Extended Bose–Hubbard model on the simple orthorhombic lattice at fixed chemical potential: moment bootstrap

Each site of the infinite simple orthorhombic lattice holds any number of bosons, n = b†b. A site has 2 a-axis bonds, 2 b-axis bonds and 2 c-axis bonds.
H = −Σ_a-axis (b_i†b_j + h.c.) − ¼ Σ_b-axis (b_i†b_j + h.c.) − ¼ Σ_c-axis (b_i†b_j + h.c.) + (3/2) Σ_a-axis n_i n_j + (3/8) Σ_b-axis n_i n_j + (3/8) Σ_c-axis n_i n_j + 10 Σ n_i(n_i − 1) − 17 Σ n_i.
Bound e, the lowest energy per site over all particle numbers.

Bounds and proved ranges are rounded outwards (lower ends down, upper ends up). Gaps come from the rounded bounds.

For a first lower bound, dropping (b_i − b_j)†(b_i − b_j) ≥ 0 and n_i n_j ≥ 0 from every bond leaves 10n(n − 1) − 20n on each site. For n = 0, 1, 2, … this convex function starts 0, −20, −20, 0, so e ≥ −20.

Trial states give the upper bounds −14.753 from a mean-field product with ⟨n⟩ = 1.01 and |⟨b⟩| = 0.24; −14.911 from a product of clusters of 4 sites. A pair gas starts from n = 1 everywhere, with energy −14.75. Exciting a bond to the normalized first-order correction to its two sites costs Δ = 37/2, 157/8 and 157/8, with matrix element τ = 2, 1/2 and 1/2 on a-axis, b-axis and c-axis bonds. Let ψ be the square root of a distribution that excites disjoint bonds with weight y² each, y = 0.1, 0.024 and 0.024. As ψ ≥ 0 and no off-diagonal element of H is positive, other hops can be dropped, and a bond that is excited with probability w adds at most w(Δ − 2τ/y). The monomer–dimer recursion gives w ≥ 0.009667, 0.0005517 and 0.0005517. With 1, 1 and 1 bonds per site that adds at most −0.232, so e ≤ −14.982.

The bootstrap works with the moments of a large periodic lattice's ground state, which stays a ground state when averaged over the space group, complex conjugation and the global phase. Let 1 be a neighbour of site 0 across an a-axis bond, 2 be a neighbour across a b-axis bond and 3 be a neighbour across a c-axis bond, and average over the choices. Then
e = −17⟨n⟩ + 10⟨b†²b²⟩ − 2⟨b₀†b₁⟩ − ½⟨b₀†b₂⟩ − ½⟨b₀†b₃⟩ + (3/2)⟨n₀n₁⟩ + (3/8)⟨n₀n₂⟩ + (3/8)⟨n₀n₃⟩.
Minimizing this under constraints that the ground state obeys gives a lower bound. For any operators O, the matrix ⟨O†O′⟩ is positive (positivity), and ⟨[H, O]⟩ = 0 (stationarity). As no O can lower the energy, the matrix G(O, O′) = ½⟨O†[H, O′] + O′†[H, O]⟩ is positive too (stability). For example,
G(b, b) = 17⟨n⟩ − 20⟨b†²b²⟩ + 2⟨b₀†b₁⟩ + ½⟨b₀†b₂⟩ + ½⟨b₀†b₃⟩ − 3⟨n₀n₁⟩ − ¾⟨n₀n₂⟩ − ¾⟨n₀n₃⟩
G(b†, b†) = −17 + (55/2)⟨n⟩ + 20⟨b†²b²⟩ − 2⟨b₀†b₁⟩ − ½⟨b₀†b₂⟩ − ½⟨b₀†b₃⟩ + 3⟨n₀n₁⟩ + ¾⟨n₀n₂⟩ + ¾⟨n₀n₃⟩
G(n, n) = 2⟨b₀†b₁⟩ + ½⟨b₀†b₂⟩ + ½⟨b₀†b₃⟩
G(b², b²) = 14⟨b†²b²⟩ − 40⟨b†³b³⟩ + 4⟨b₀†²b₀b₁⟩ + ⟨b₀†²b₀b₂⟩ + ⟨b₀†²b₀b₃⟩ − 6⟨b₀†²b₁†b₀²b₁⟩ − (3/2)⟨b₀†²b₂†b₀²b₂⟩ − (3/2)⟨b₀†²b₃†b₀²b₃⟩
G(b†b², b†b²) = −3⟨b†²b²⟩ − 43⟨b†³b³⟩ − 20⟨b†⁴b⁴⟩ + 4⟨b₀†²b₀b₁⟩ + ⟨b₀†²b₀b₂⟩ + ⟨b₀†²b₀b₃⟩ − 3⟨b₀†²b₁†b₀²b₁⟩ − ¾⟨b₀†²b₂†b₀²b₂⟩ − ¾⟨b₀†²b₃†b₀²b₃⟩ + 2⟨b₀†³b₀²b₁⟩ + ½⟨b₀†³b₀²b₂⟩ + ½⟨b₀†³b₀²b₃⟩ − 3⟨b₀†³b₁†b₀³b₁⟩ − ¾⟨b₀†³b₂†b₀³b₂⟩ − ¾⟨b₀†³b₃†b₀³b₃⟩
G(b†², b†²) = −28 + 202⟨n⟩ + 226⟨b†²b²⟩ + 40⟨b†³b³⟩ − 8⟨b₀†b₁⟩ − 2⟨b₀†b₂⟩ − 2⟨b₀†b₃⟩ + 24⟨n₀n₁⟩ + 6⟨n₀n₂⟩ + 6⟨n₀n₃⟩ − 4⟨b₀†²b₀b₁⟩ − ⟨b₀†²b₀b₂⟩ − ⟨b₀†²b₀b₃⟩ + 6⟨b₀†²b₁†b₀²b₁⟩ + (3/2)⟨b₀†²b₂†b₀²b₂⟩ + (3/2)⟨b₀†²b₃†b₀²b₃⟩
G(b, b†b²) = −3⟨b†²b²⟩ − 20⟨b†³b³⟩ + 2⟨b₀†²b₀b₁⟩ + ½⟨b₀†²b₀b₂⟩ + ½⟨b₀†²b₀b₃⟩ − 3⟨b₀†²b₁†b₀²b₁⟩ − ¾⟨b₀†²b₂†b₀²b₂⟩ − ¾⟨b₀†²b₃†b₀²b₃⟩

The first rung is positivity for the operators 1, b₀², b₀³, and b, b† and n on site 0 and its 6 neighbours. Later rungs add stationarity and stability, which grow with the moments in use, and these groups of operators with their adjoints (not counting any that the first rung has):
hops (12 operators): b_i†b_j, n_j on bonds at site 0
far (36 operators): b within two steps
cubics (62 operators): b_i, n_i b_i, n_i b_j, b_i†b_j² on the hops' bonds
pairs (25 operators): b_i², b_i b_j there
quartics (37 operators): b_i†²b_i², b_i†²b_i b_j, n_i n_j there
integers: ⟨O†(n₀ − m)(n₀ − m − 1)O′⟩ is positive, for m = 0…3 and O of degree 2 or less
Each dual certificate is checked in interval arithmetic. Its residual is controlled by a priori bounds ⟨b†ᵏbᵏ⟩ ≤ 2.0, 2.0, 1.2, 0.37, … for k = 1, 2, …, which follow from G(bᵏ, bᵏ) ≥ 0.

Each row keeps the earlier constraints. Where there was a choice, the first column shows the gap that each candidate would leave, and the best was taken. Gaps to −14.982 are relative to the size of the best trial state's retained hopping energy, which is 0.433.
gap if added | added | moments | largest matrix | e ≥ | gap | seconds (other candidates excluded)
– | first rung | 21 | 8 | −18.368 | 782% | 0.03
– | stationarity and stability | 73 | 8 | −18.368 | 782% | 0.02
hops 142%, far 782%, cubics 211%, pairs 782%, quartics 639%, integers 624% | hops | 359 | 20 | −15.599 | 142% | 0.2
far 142%, cubics 126%, pairs 138%, quartics 38%, integers 128% | quartics | 775 | 57 | −15.148 | 38% | 2
far 38%, cubics 29%, pairs 38%, integers 35% | cubics | 2457 | 57 | −15.107 | 29% | 24
far 23%, pairs 29%, integers 27% | far | 3761 | 57 | −15.081 | 23% | 79
pairs 23%, integers 20% | integers | 3761 | 57 | −15.068 | 20% | 84
– | pairs | 3761 | 57 | −15.067 | 20% | 80
The last rung has 193 stationarity equations. Its gap is 129% without stability, 37% without quartics, 34% without cubics, 27% without far, 25% without hops, 23% without integers, 21% without stationarity and still 20% without pairs.

Some optimal moments of the first and last rungs follow. They are uncertified, and quantities at an optimum use their unrounded values. Extremizing a moment on the last rung, with the energy held below the best trial state's, proves a range for it. A dash marks a first-rung moment that isn't in e, or a range that wasn't calculated.
moment | first rung | last rung | proved range
⟨n⟩ | 1.22 | 1.02 | 0.99 to 1.11
⟨b†²b²⟩ | 0.27 | 0.09 | 0.02 to 0.26
⟨b₀†b₁⟩ | 1.22 | 0.34 | 0.18 to 0.53
⟨b₀†b₂⟩ | 1.224 | 0.193 | –
⟨b₀†b₃⟩ | 1.224 | 0.193 | –
⟨n₀n₁⟩ | 1.499 | 1.029 | –
⟨b†³b³⟩ | – | 0.0002 | –
At the last optimum, G(b, b†b²)² ≤ G(b, b) G(b†b², b†b²) reads 0.0678² ≤ 11.8 × 0.463. The bounds leave open whether the density is exactly 1. In all, −15.067 ≤ e ≤ −14.982. Fitted to the last rung's moments, the operator A ≈ b₀ + 7.97n₀b₀ − 1.11 Σ_a-axis b_j + 0.049 Σ_b-axis b_j + 0.049 Σ_c-axis b_j + 0.26n₀ Σ_a-axis b_j − 0.15n₀ Σ_b-axis b_j − 0.15n₀ Σ_c-axis b_j − 1.48 Σ_a-axis n_j b_j − 0.72 Σ_b-axis n_j b_j − 0.72 Σ_c-axis n_j b_j has ⟨A†A⟩ = 0.081 before rounding, against 1.0 for its first term alone, so its square is a nearly tight constraint.

With stationarity, stability, hops, quartics and cubics added, at other chemical potentials:
coefficient of Σ n | e ≥ | trial state's e | ⟨n⟩
−7 | −5.29 | −4.98 | 0.70 to 1.01
−12 | −10.12 | −9.98 | 0.940 to 1.024
−22 | −20.98 | −20.52 | 1.09 to 1.52
−27 | −28.31 | −27.63 | 1.34 to 1.81